Temple's bound for an excited level of H₈⁷⁺ as a piece of the triangular lattice

Nuclei 1–8, each of charge 1, are fixed in the xy plane at (0,0), (0,2), (0,4), (1,1), (1,3), (3,1), (3,3) and (4,2), with x in units of 0.75 and y in units of 0.75√3. An electron in ℝ³, at distances r₁, …, r₈ from them, has H = −½Δ − 1/r₁ − … − 1/r₈ in atomic units. We enclose the lowest level E that transforms like y under C₂v, about the centroid, from a trial function's mean ⟨H⟩ and variance σ².

Bounds are rounded outwards (lower ones down, upper ones up), and gaps come from the printed numbers. Each basis's ⟨H⟩ and Eckart's numerator are rounded up, and ρ and Eckart's denominator down.

The point group C₂v makes the sites within {1,3}, {4,5} and {6,7} equivalent. The distances, which the sums use unrounded, are
site | to 1 | to 2 | to 3 | to 4 | to 5 | to 6 | to 7 | to 8 | others' charge/distance, summed
1 | 0 | 2.60 | 5.20 | 1.5 | 3.97 | 2.60 | 4.5 | 3.97 | 2.36
2 | 2.60 | 0 | 2.60 | 1.5 | 1.5 | 2.60 | 2.60 | 3 | 3.21
4 | 1.5 | 1.5 | 3.97 | 0 | 2.60 | 1.5 | 3 | 2.60 | 3.36
6 | 2.60 | 2.60 | 4.5 | 1.5 | 3 | 0 | 2.60 | 1.5 | 3.04
8 | 3.97 | 3 | 3.97 | 2.60 | 2.60 | 1.5 | 1.5 | 0 | 2.94

All trial functions below have E's symmetry. If ρ is at most the next level of that symmetry, then ⟨(H−E)(H−ρ)⟩ ≥ 0, so E ≥ ⟨H⟩ − σ²/(ρ − ⟨H⟩) once ⟨H⟩ < ρ. Birman–Schwinger with N Sturmian shells on each of the 8 sites and a bounded tail certifies these floors under the first three such levels:
N | lowest | second | third | time
2 | −5.73 | −5.58 | −5.48 | 50 ms
4 | −3.88 | −3.33 | −3.00 | 30 ms
6 | −3.66 | −2.97 | −2.48 | 90 ms
8 | −3.62 | −2.90 | −2.38 | 0.3 s
12 | −3.604 | −2.876 | −2.340 | 3.8 s
So take ρ = −2.88.

As a first trial function u, add up
−e^(−0.25rᵢ²) + 2e^(−1.2rᵢ²) + e^(−8rᵢ²) for i = 1, and its negative for i = 3;
4e^(−0.25rᵢ²) + 10e^(−1.2rᵢ²) + 3e^(−8rᵢ²) for i = 4, and its negative for i = 5;
6e^(−1.2rᵢ²) + 2e^(−8rᵢ²) for i = 6, and its negative for i = 7.
With T = −½Δ and V = T − H, normalized u has ⟨T⟩ = 1.165, ⟨V⟩ = 4.736, ‖Tu‖² = 2.996, 2⟨Tu,Vu⟩ = 14.230 and ⟨V²⟩ = 24.526. So ⟨H⟩ is in [−3.572, −3.571] and σ² = ‖Hu‖² − ⟨H⟩² ≈ 2.996 − 14.230 + 24.526 − 12.756, from unrounded integrals, is at most 0.536, which gives E ≥ −3.572 − 0.536/0.691 ≥ −4.35.

Now give each site Gaussians with exponents 0.025×2.5ʲ, j = 0–32 for s, 0–16 for p, 0–7 for d and 2–5 for f, and keep their combinations of that symmetry; the interval integrals take 43 s. Temple uses the Ritz vector, and Lehmann's bound is Temple's maximized over the basis, which grows in j or in angular momentum, whichever gives the smaller σ². The split is the percentage of σ² within 0.08 of a site, from 0.08 to 0.8, and beyond 0.8 (uncertified).
basis | size | ⟨H⟩ | σ² ≤ | split | Temple | Lehmann | its gap/(−E)
s, j≤4 | 15 | −3.555 | 0.761 | 41/52/7 | −4.69 | −4.57 | 28%
s, j≤7 | 24 | −3.587 | 0.368 | 77/17/6 | −4.11 | −4.05 | 13%
s, j≤11 | 36 | −3.588 | 0.111 | 54/26/20 | −3.75 | −3.72 | 3.7%
s, j≤16 | 51 | −3.5887 | 0.0588 | 14/49/37 | −3.672 | −3.650 | 1.7%
sp, j≤16 | 187 | −3.5987 | 0.0101 | 58/22/20 | −3.613 | −3.613 | 0.40%
sp, j≤21 | 202 | −3.59879 | 0.00491 | 15/44/41 | −3.6057 | −3.6051 | 0.18%
spd, j≤21 | 290 | −3.59927 | 0.000782 | 77/17/6 | −3.6004 | −3.6003 | 0.029%
spd, j≤26 | 305 | −3.599272 | 0.000252 | 29/51/20 | −3.59963 | −3.59957 | 0.0083%
spdf, j≤26 | 369 | −3.599280 | 8.11×10⁻⁵ | 79/12/9 | −3.59940 | −3.59939 | 0.0031%
spdf, j≤32 | 387 | −3.5992807 | 2.39×10⁻⁵ | 26/42/32 | −3.599314 | −3.599306 | 0.00070%
In the last row Temple's bound is 2.39×10⁻⁵/0.719 ≈ 3.3×10⁻⁵ under ⟨H⟩, and beats the Sturmian floor −3.604.

Raising the top exponent from 5.6×10⁸ to 1.4×10¹¹ divides σ² by 3.4 and lifts Temple's bound by 8.6×10⁻⁵, while the unrounded ⟨H⟩ moves by less than 10⁻⁹. A missing cusp costs variance in proportion to (charge × ψ)² at the site. The best ψ has |ψ| = 0.15 at {1,3}, |ψ| < 0.0001 at {2}, |ψ| = 0.52 at {4,5}, |ψ| = 0.32 at {6,7} and |ψ| < 0.0001 at {8}, which, counting every site, predicts shares of 6%, <1%, 68%, 26% and <1%; within 0.08 of the sites, the row spdf, j≤26 has 7%, <1%, 67%, 26% and <1%.

Leaving out some of the 387 functions moves the two unrounded bounds as follows:
left out | ⟨H⟩ rises by | Lehmann falls by
j>11 | 3.6×10⁻⁶ | 0.076
exponents up to 0.0625 | 1.5×10⁻⁷ | 7.1×10⁻⁷
p | 0.00027 | 0.0065
d | 0.00022 | 0.0031
f | 7.9×10⁻⁶ | 0.00018
those on {1,3} | 0.0023 | 0.0043
those on {2} | 0.00011 | 0.0020
those on {4,5} | 0.031 | 0.099
those on {6,7} | 0.011 | 0.0091
those on {8} | 3.0×10⁻⁵ | 0.00050

The second level's floor from N = 2, −5.58, is under E itself and can't serve as ρ. With ρ = −3.33 from N = 4, Temple's last gap would be 8.9×10⁻⁵ in place of 3.3×10⁻⁵. Lehmann's method with two levels under ρ = −2.34 gives E ≥ −3.599296. Its floor for the second level of this symmetry, with the second Ritz value, puts that level in [−2.868013, −2.867982], which is [0.731267, 0.731314] above E. By Eckart's inequality, at most (⟨H⟩ − E)/(ρ − E) ≤ 1.6×10⁻⁵/0.719 ≤ 2.3×10⁻⁵ of the last Ritz vector's squared norm lies outside the true state. Altogether −3.599296 ≤ E ≤ −3.5992807.